One qubit and two modes with rotating-wave and transverse coupling

With Pauli matrices X, Y, Z and untruncated oscillators a and b, in units of a's quantum,
H = 0.25Z + a†a + 0.5b†b + [(0.4X − 0.4iY)a† + h.c.] + X(b + b†).
Bound the ground energy E from below, by sums of squares and by constraints on the ground state's moments.

Bounds are rounded outwards (lower ones down, upper ones up). Gaps and percentages come from the printed numbers, unless stated otherwise.

H is real and commutes with Z(−1)^(a†a + b†b). A Ritz state with up to 25 quanta gives E ≤ −2.183611, which is S ≈ 1.93 below the uncoupled level at −0.250. Dropping the squares A†A with A = 0.4X − 0.4iY + a and 0.5A†A with A = 2X + b leaves −2.32 − 0.07Z, so E ≥ −2.3900, a gap of 0.11 S.

Any other squares A†A may be dropped too, if what remains acts on the qubit alone. Letting A combine a, a†, b, b† and qubit operators of the same symmetry gives −2.3215, closing 33% of that gap. Further terms in A, the best pair first:
Zb and Zb†: −2.1949, 95% closed (in their place, the pair with Za would reach about −2.2030).
Za and Za†: −2.1920, 96% closed.

Pruned and rounded, such a certificate is H = R + Σ Qᵢⱼvᵢ†vⱼ, with Q positive semidefinite and given by its lower triangle:
v = (X, iY, a, a†, b, b†, Zb, Zb†),
Q = [0.17; −0.123, 2.019; 0.402, −0.24, 0.986; −0.002, 0.16, 0, 0.014; 0.005, −0.013, −0.001, −0.002, 0.008; −0.002, 0.013, 0.002, 0.001, −0.004, 0.003; −0.009, 0.965, −0.001, 0.079, −0.002, 0.004, 0.479; −0.035, 0.032, −0.079, 0.001, −0.004, 0.002, 0.004, 0.01].
Expanding reproduces H's terms with oscillators, for example:
Xa: 0.402 − 0.002 = 0.4
iYa: 0.24 + 0.16 = 0.4
Xb: 0.005 − 0.002 + 0.965 + 0.032 = 1
a†a: 0.986 + 0.014 = 1
b†b: 0.008 + 0.003 + 0.479 + 0.01 = 0.5
iYb: 0.009 − 0.035 + 0.013 + 0.013 = 0
ab: 0.002 − 0.002 = 0
b†a: −0.001 + 0.001 = 0
b²: −0.004 + 0.004 = 0
Zab: −0.079 + 0.079 = 0
What remains is R = −2.216, so E ≥ −2.216. This short version closes 84% of the first gap.

Allowing every A that is linear in the oscillators is the same as minimizing ⟨H⟩ over moments of degree 2 with all ⟨A†A⟩ ≥ 0, and gives −2.1920. An eigenstate also has ⟨[H, O]⟩ = 0, which that optimum violates. Of the most violated cases, these four gain most, with shares from unrounded bounds:
[H, Xb] = −1 − 0.5Xb + 0.5iYb + 0.8(Zab − Za†b) has the mean 0.048. Imposed alone, it closes 29% of what is left.
[H, Xa] = −0.4 − 0.4Z − Xa + 0.5iYa + 0.8(Za² − Za†a) has the mean 0.019. Imposed alone, it closes 2.3% of what is left.
[H, iYb] = −Z + 0.5Xb − 0.5iYb − 0.8(Zab + Za†b) − 2(Zb² + Zb†b) has the mean −0.050. Imposed alone, it closes under 1% of what is left.
[H, iYa] = −0.4 − 0.4Z + 0.5Xa − iYa − 0.8(Za² + Za†a) − 2(Zab + Zb†a) has the mean −0.0071. Imposed alone, it closes under 1% of what is left.
A ground state has ⟨O†[H, O]⟩ ≥ 0 as well, since O cannot lower its energy. The cases that limit the fourth moments are
O = a²: ⟨0.8Xa†²a − 0.8iYa†²a + 2a†²a²⟩ ≤ 0.
O = ab: ⟨Xa†b†a + 0.4Xa†b†b − 0.4iYa†b†b + 1.5a†b†ab⟩ ≤ 0.
O = b²: ⟨2Xb†²b + b†²b²⟩ ≤ 0.

In the table O runs over the products whose commutator fits the degree, and ⟨Oᵢ†[H, Oⱼ]⟩ is a positive matrix.
constraints | moments | lower bound | gap/S | time
degree 2: squares | 17 | −2.1920 | 0.0043 | 20 ms
and [H, O] | 17 | −2.1860 | 0.0012 | 20 ms
and O†[H, O] | 17 | −2.1860 | 0.0012 | 30 ms
degree 4: squares alone | 75 | −2.1920 | 0.0043 | 60 ms
and O†[H, O] for O = a², ab, b² | 75 | −2.18452 | 4.7e-4 | 40 ms
and [H, O] | 75 | −2.18401 | 2.1e-4 | 50 ms
and O†[H, O] | 75 | −2.183631 | 1.0e-5 | 90 ms
Squares of degree 4 alone gain nothing, as their quartic terms cannot cancel. The solver's residuals are bounded with the ground state's ‖aᵏψ‖ ≤ 0.8ᵏ and ‖bᵏψ‖ ≤ 2ᵏ, which follow from taking those powers for O. Maximizing ⟨H⟩ under the last row's constraints gives E ≤ −2.183552 with no trial state.

With ⟨H⟩ held below the Ritz bound, the sixth row encloses these moments of the equal mixture of ground states:
moment | first row's optimum (uncertified) | proved
⟨Z⟩ | 0.002 | [−0.06, −0.04]
⟨Xa⟩ | −0.415 | [−0.397, −0.392]
⟨iYa⟩ | −0.077 | [−0.048, −0.042]
⟨Xb⟩ | −1.974 | [−1.981, −1.972]
⟨a²⟩ | 0.135 | [0.139, 0.141]
⟨a†a⟩ | 0.182 | [0.159, 0.163]
⟨b†b⟩ | 3.933 | [3.92, 3.97]